Interstitial ordering on the hexagonal lattice of chains, with V₁, V₂, V₃ and W

The infinite hexagonal lattice of chains consists of the integer points (x, y, z), with metric R² = 3x² + 3xy + 3y² + 2z². Each site has an occupation n = 0 or 1, and H = Σ V nᵢnⱼ + Σ W nᵢnⱼnₖ, counting each pair once, with couplings labelled by symmetry class. The particles model guest atoms in the octahedral holes of an hcp metal, ignoring any lower symmetry of the host. W acts on every image of the right triangle (0,0,0), (1,0,0), (0,0,1) (12 per site).

class | R² | example | pairs per site
1 | 2 | (0,0,0) to (0,0,1) | 1
2 | 3 | (0,0,0) to (1,0,0) | 3
3 | 5 | (0,0,0) to (1,0,1) | 6

Bound the least energy per site E₀ at each filling θ from 0 to 1, for (V₁, V₂, V₃, W) = (20, 13, 3, 2), (10, 8, 10, 3), (−8, 6, 2, 1), (4, 1, 4, −2) and (12, 13, 3, −3).

With spatial averages θ = ⟨n⟩, P = ⟨nᵢnⱼ⟩ and T = ⟨nᵢnⱼnₖ⟩, the energy per site is E = V₁P₁ + 3V₂P₂ + 6V₃P₃ + 12WT. An inequality that holds in every state of a small cluster can be averaged over all the cluster's symmetry images. That makes it a linear constraint on these moments in any configuration, periodic or not. Below, a, b, c, … are the values on a cluster's sites, in order, and brackets give the classes of their pairs. Coexisting domains of two structures attain the chord between their points (θ, E). Kanamori's method proves a chord to be E₀ by writing E minus the chord as a sum of nonnegative terms.

For (20, 13, 3, 2), E = 20P₁ + 39P₂ + 18P₃ + 24T. A search of periodic cells suggests these structures, with moments (θ, P₁, P₂, P₃, T):
I: the empty lattice; (0, 0, 0, 0, 0); E = 0
II: particles only where 2x − 2y + 3z ≡ 0 mod 6 (6-site cell); (1/6, 0, 0, 0, 0); E = 0
III: particles only where x − y − z ≡ 0 mod 3 (3-site cell); (1/3, 0, 0, 1/6, 0); E = 3
IV: particles only where y + z ≡ 0 mod 2 (2-site cell); (1/2, 0, 1/6, 1/3, 0); E = 25/2
V: vacancies only where x − y − z ≡ 0 mod 3 (3-site cell); (2/3, 1/3, 1/3, 1/2, 1/6); E = 98/3
VI: vacancies only where 2x − 2y + 3z ≡ 0 mod 6 (6-site cell); (5/6, 2/3, 2/3, 2/3, 1/2); E = 190/3
VII: the full lattice; (1, 1, 1, 1, 1); E = 101

Chord I–II is exact, as E = 20P₁ + 39P₂ + 18P₃ + 24T ≥ 0.
On the 6-site cluster a (0,0,0), b (1,0,0), c (0,1,0), d (0,0,1), e (1,0,1), f (0,1,1) [ad, be, cf in class 1; ab, ac, bc, de, df, ef in 2; ae, af, bd, bf, cd, ce in 3], the integer N = a+b+c+d+e+f has ⟨N⟩ = 6θ and ⟨N²⟩ = 6θ + 6P₁ + 12P₂ + 12P₃, so (N−1)(N−2) ≥ 0 gives L₁ = 1 − 6θ + 3P₁ + 6P₂ + 6P₃ ≥ 0.
Chord II–III is exact, as E − (18θ − 3) = 3L₁ + 11P₁ + 21P₂ + 24T ≥ 0.
On the equilateral triangle a (0,0,0), b (1,0,0), c (0,1,0) [all pairs in class 2], (a+b+c−1)(a+b+c−2) ≥ 0 gives L₂ = 1 − 3θ + 3P₂ ≥ 0.
On the rectangle a (0,0,0), b (1,0,0), c (0,0,1), d (1,0,1) [ac, bd in 1; ab, cd in 2; ad, bc in 3], N = a+b+c+d has ⟨N⟩ = 4θ and ⟨N²⟩ = 4θ + 4P₁ + 4P₂ + 4P₃, so (N−1)(N−2) ≥ 0 gives L₃ = 1 − 4θ + 2P₁ + 2P₂ + 2P₃ ≥ 0.
Chord III–IV is exact, as E − (57θ − 16) = 7L₂ + 9L₃ + 2P₁ + 24T ≥ 0.
On (0,0,0), (1,0,0), (0,0,1) [ab in 2; bc in 3; abc in T], L₄ = ⟨b(1−a)(1−c)⟩ = θ − P₂ − P₃ + T ≥ 0.
On (0,0,0), (1,0,0), (0,0,1) [ac in 1; ab in 2; bc in 3; abc in T], L₅ = ⟨(1−a)(1−b)(1−c)⟩ = 1 − 3θ + P₁ + P₂ + P₃ − T ≥ 0.
On the rectangle a (0,0,0), b (1,0,0), c (0,0,1), d (1,0,1), add these lines, whose means follow the arrows:
  a + b + c + d → 4θ
  −2(ac + bd) → −4P₁
  −2(ab + cd) → −4P₂
  −2(ad + bc) → −4P₃
  3(abc + abd + acd + bcd) → 12T
Over 2⁴ states the least sum is 0, so L₆ = θ − P₁ − P₂ − P₃ + 3T ≥ 0.
Chord IV–V is exact, as E − (121θ − 48) = 7L₂ + 2L₄ + 41L₅ + 21L₆ ≥ 0.
On (0,0,0), (1,0,0), (0,0,1) [ac in 1; bc in 3; abc in T], L₇ = ⟨c(1−a)(1−b)⟩ = θ − P₁ − P₃ + T ≥ 0.
On the sites of L₁, N = a+b+c+d+e+f has ⟨N⟩ = 6θ and ⟨N²⟩ = 6θ + 6P₁ + 12P₂ + 12P₃, so (N−4)(N−5) ≥ 0 gives L₈ = 10 − 24θ + 3P₁ + 6P₂ + 6P₃ ≥ 0.
Chord V–VI is exact, as E − (184θ − 90) = 23L₄ + 20L₅ + 21L₇ + 7L₈ ≥ 0.
On (0,0,0), (1,0,1) [in class 3], L₉ = ⟨(1−a)(1−b)⟩ = 1 − 2θ + P₃ ≥ 0.
Chord VI–VII is exact, as E − (226θ − 125) = 44L₄ + 83L₅ + 63L₇ + 42L₉ ≥ 0.

So at chemical potential μ the ground state has θ = 1/6 for 0 < μ < 18, θ = 1/3 for 18 < μ < 57, θ = 1/2 for 57 < μ < 121, θ = 2/3 for 121 < μ < 184 and θ = 5/6 for 184 < μ < 226. A linear program at fixed θ also bounds E₀, starting from the range that the one-site moment leaves each term alone (Fréchet's inequalities). The table gives its bound at the θ of II, III, IV, V and VI as larger clusters are admitted, and the worst gap there, relative to the 39/4 by which IV beats a random arrangement with the same θ, which has E = 89/4.

θ | 1/6 | 1/3 | 1/2 | 2/3 | 5/6 | gap
each term alone (Fréchet) | 0 | 0 | 0 | 77/3 | 190/3 | 128%
plus L on ≤ 3 sites | 0 | 0 | 25/2 | 77/3 | 190/3 | 72%
plus L on ≤ 4 sites | 0 | 3 | 25/2 | 98/3 | 190/3 | 0
plus L on ≤ 6 sites | 0 | 3 | 25/2 | 98/3 | 190/3 | 0

For (10, 8, 10, 3), E = 10P₁ + 24P₂ + 60P₃ + 36T. The candidates are:
I: θ = 0, E = 0
II: θ = 1/6, E = 0
VIII: particles only where x − y ≡ 0 mod 3 (3-site cell); (1/3, 1/3, 0, 0, 0); E = 10/3
IX: particles only where z ≡ 0 mod 2 (2-site cell); (1/2, 0, 1/2, 0, 0); E = 12
X: vacancies only where 2x − 2y + 3z ≡ 0, 2 mod 6 (6-site cell); (2/3, 1/3, 1/2, 1/3, 1/6); E = 124/3
VI: θ = 5/6, E = 242/3
VII: θ = 1, E = 130

Chord I–II is exact, as E = 10P₁ + 24P₂ + 60P₃ + 36T ≥ 0.
Chord II–VIII is exact, as E − (20θ − 10/3) = (10/3)L₁ + 4P₂ + 40P₃ + 36T ≥ 0.
On the tetrahedron a (0,0,0), b (0,1,0), c (0,0,1), d (1,0,1) [ac in 1; ab, cd in 2; ad, bc, bd in 3], N = a+b+c+d has ⟨N⟩ = 4θ and ⟨N²⟩ = 4θ + 2P₁ + 4P₂ + 6P₃, so (N−1)(N−2) ≥ 0 gives L₁₀ = 1 − 4θ + P₁ + 2P₂ + 3P₃ ≥ 0.
Chord VIII–IX is exact, as E − (52θ − 14) = 4L₆ + 14L₁₀ + 22P₃ + 24T ≥ 0.
On the sites of L₁₀, N = a+b+c+d has ⟨N⟩ = 4θ and ⟨N²⟩ = 4θ + 2P₁ + 4P₂ + 6P₃, so (N−2)(N−3) ≥ 0 gives L₁₁ = 3 − 8θ + P₁ + 2P₂ + 3P₃ ≥ 0.
Chord IX–X is exact, as E − (176θ − 76) = 12L₅ + 16L₆ + 22L₉ + 14L₁₁ ≥ 0.
On (0,0,0), (1,0,0), (0,0,1) [ac in 1; ab in 2; abc in T], L₁₂ = ⟨a(1−b)(1−c)⟩ = θ − P₁ − P₂ + T ≥ 0.
Chord X–VI is exact, as E − (236θ − 116) = 16L₄ + 10L₈ + 16L₉ + 20L₁₂ ≥ 0.
Chord VI–VII is exact, as E − (296θ − 166) = 46L₄ + 70L₅ + 60L₇ + 96L₉ ≥ 0.
So θ = 1/6 for 0 < μ < 20, θ = 1/3 for 20 < μ < 52, θ = 1/2 for 52 < μ < 176, θ = 2/3 for 176 < μ < 236 and θ = 5/6 for 236 < μ < 296.

For (−8, 6, 2, 1), E = −8P₁ + 18P₂ + 12P₃ + 12T. The candidates are:
I: θ = 0, E = 0
VIII: θ = 1/3, E = −8/3
XI: vacancies only where x − y ≡ 0 mod 3 (3-site cell); (2/3, 2/3, 1/3, 1/3, 1/3); E = 26/3
VI: θ = 5/6, E = 62/3
VII: θ = 1, E = 34

Chord I–VIII is exact, as E + 8θ = 8L₇ + 18P₂ + 20P₃ + 4T ≥ 0.
On (0,0,0), (0,1,0), (1,0,1) [ab in 2; ac, bc in 3], (a+b+c−1)(a+b+c−2) ≥ 0 gives L₁₃ = 1 − 3θ + P₂ + 2P₃ ≥ 0.
On the tetrahedron a (0,0,0), b (0,1,0), c (0,0,1), d (1,0,1) [ac in 1; bd in 3; abc, acd in T], L₁₄ = ⟨abcd + a(1−b)(1−c)(1−d) + (1−a)(1−b)(1−d)⟩ = 1 − 2θ − P₁ + P₃ + 2T ≥ 0.
Chord VIII–XI is exact, as E − (34θ − 14) = 6L₂ + 4L₁₂ + 4L₁₃ + 4L₁₄ ≥ 0.
Chord XI–VI is exact, as E − (72θ − 118/3) = 10L₅ + 22L₇ + (4/3)L₈ + 16L₉ ≥ 0.
Chord VI–VII is exact, as E − (80θ − 46) = 4L₄ + 22L₅ + 30L₇ + 24L₉ ≥ 0.
So θ = 1/3 for −8 < μ < 34, θ = 2/3 for 34 < μ < 72 and θ = 5/6 for 72 < μ < 80.

For (4, 1, 4, −2), E = 4P₁ + 3P₂ + 24P₃ − 24T. The candidates are:
I: θ = 0, E = 0
II: θ = 1/6, E = 0
XII: particles only where 2x − 2y + 3z ≡ 0, 2 mod 6 (6-site cell); (1/3, 0, 1/6, 0, 0); E = 1/2
IX: θ = 1/2, E = 3/2
VII: θ = 1, E = 7

On (0,0,0), (1,0,0), (0,0,1) [bc in class 3; abc in T], L₁₅ = ⟨bc(1−a)⟩ = P₃ − T ≥ 0.
Chord I–II is exact, as E = 24L₁₅ + 4P₁ + 3P₂ ≥ 0.
On a (0,0,0), b (1,0,0), c (0,1,0), d (0,0,1), e (1,0,1), f (0,1,1), add:
  −4(a + b + c + d + e + f) → −24θ
  4(ad + be + cf) → 12P₁
  4(ab + ac + bc + de + df + ef) → 24P₂
  4(ae + af + bd + bf + cd + ce) → 24P₃
  −3(abd + abe + acd + acf + ade + adf + bce + bcf + bde + bef + cdf + cef) → −36T
Over 2⁶ states the least sum is −4, so L₁₆ = 1 − 6θ + 3P₁ + 6P₂ + 6P₃ − 9T ≥ 0.
Chord II–XII is exact, as E − (3θ − 1/2) = (39/2)L₁₅ + (1/2)L₁₆ + (5/2)P₁ + (3/2)P₃ ≥ 0.
On (0,0,0), (1,0,0), (0,0,1) [ac in class 1; abc in T], L₁₇ = ⟨ac(1−b)⟩ = P₁ − T ≥ 0.
On the tetrahedron a (0,0,0), b (0,1,0), c (0,0,1), d (1,0,1) [ac in 1; ab, cd in 2; ad, bc, bd in 3; abc, acd in T], L₁₈ = ⟨abd + bcd(1−a) + (1−a)(1−b)(1−c)(1−d)⟩ = 1 − 4θ + P₁ + 2P₂ + 3P₃ − 2T ≥ 0.
Chord XII–IX is exact, as E − (6θ − 3/2) = (39/2)L₁₅ + (3/2)L₁₇ + (3/2)L₁₈ + P₁ ≥ 0.
Chord IX–VII is exact, as E − (11θ − 4) = 3L₅ + L₉ + 20L₁₅ + L₁₇ ≥ 0.
So θ = 1/6 for 0 < μ < 3, θ = 1/3 for 3 < μ < 6 and θ = 1/2 for 6 < μ < 11. At θ = 1/2 the linear program's bound, with Fréchet's inequalities always kept, drops from 3/2 to −3/2 without L₁₅. No other single L matters there.

For (12, 13, 3, −3), E = 12P₁ + 39P₂ + 18P₃ − 36T. The candidates are:
I: θ = 0, E = 0
II: θ = 1/6, E = 0
III: θ = 1/3, E = 3
XI: θ = 2/3, E = 15
VII: θ = 1, E = 33

On (0,0,0), (1,0,0), (0,0,1) [ab in class 2; abc in T], L₁₉ = ⟨ab(1−c)⟩ = P₂ − T ≥ 0.
Chord I–II is exact, as E = 18L₁₅ + 12L₁₇ + 6L₁₉ + 33P₂ ≥ 0.
Chord II–III is exact, as E − (18θ − 3) = (5/3)L₁ + (4/3)L₁₆ + 3L₁₇ + 21L₁₉ ≥ 0.
On the sites of L₆, add:
  −4(a + b + c + d) → −16θ
  4(ac + bd) → 8P₁
  4(ab + cd) → 8P₂
  4(ad + bc) → 8P₃
  −3(abc + abd + acd + bcd) → −12T
Over 2⁴ states the least sum is −4, so L₂₀ = 1 − 4θ + 2P₁ + 2P₂ + 2P₃ − 3T ≥ 0.
Chord III–XI is exact, as E − (36θ − 9) = 4L₂ + 2L₁₆ + 9L₁₉ + 3L₂₀ ≥ 0.
Chord XI–VII is exact, as E − (54θ − 21) = 18L₇ + 6L₉ + 9L₁₉ + 15L₂₀ ≥ 0.
So θ = 1/6 for 0 < μ < 18, θ = 1/3 for 18 < μ < 36 and θ = 2/3 for 36 < μ < 54.

The searches whose results were kept took 0.4 s, with candidate clusters and inequalities already listed.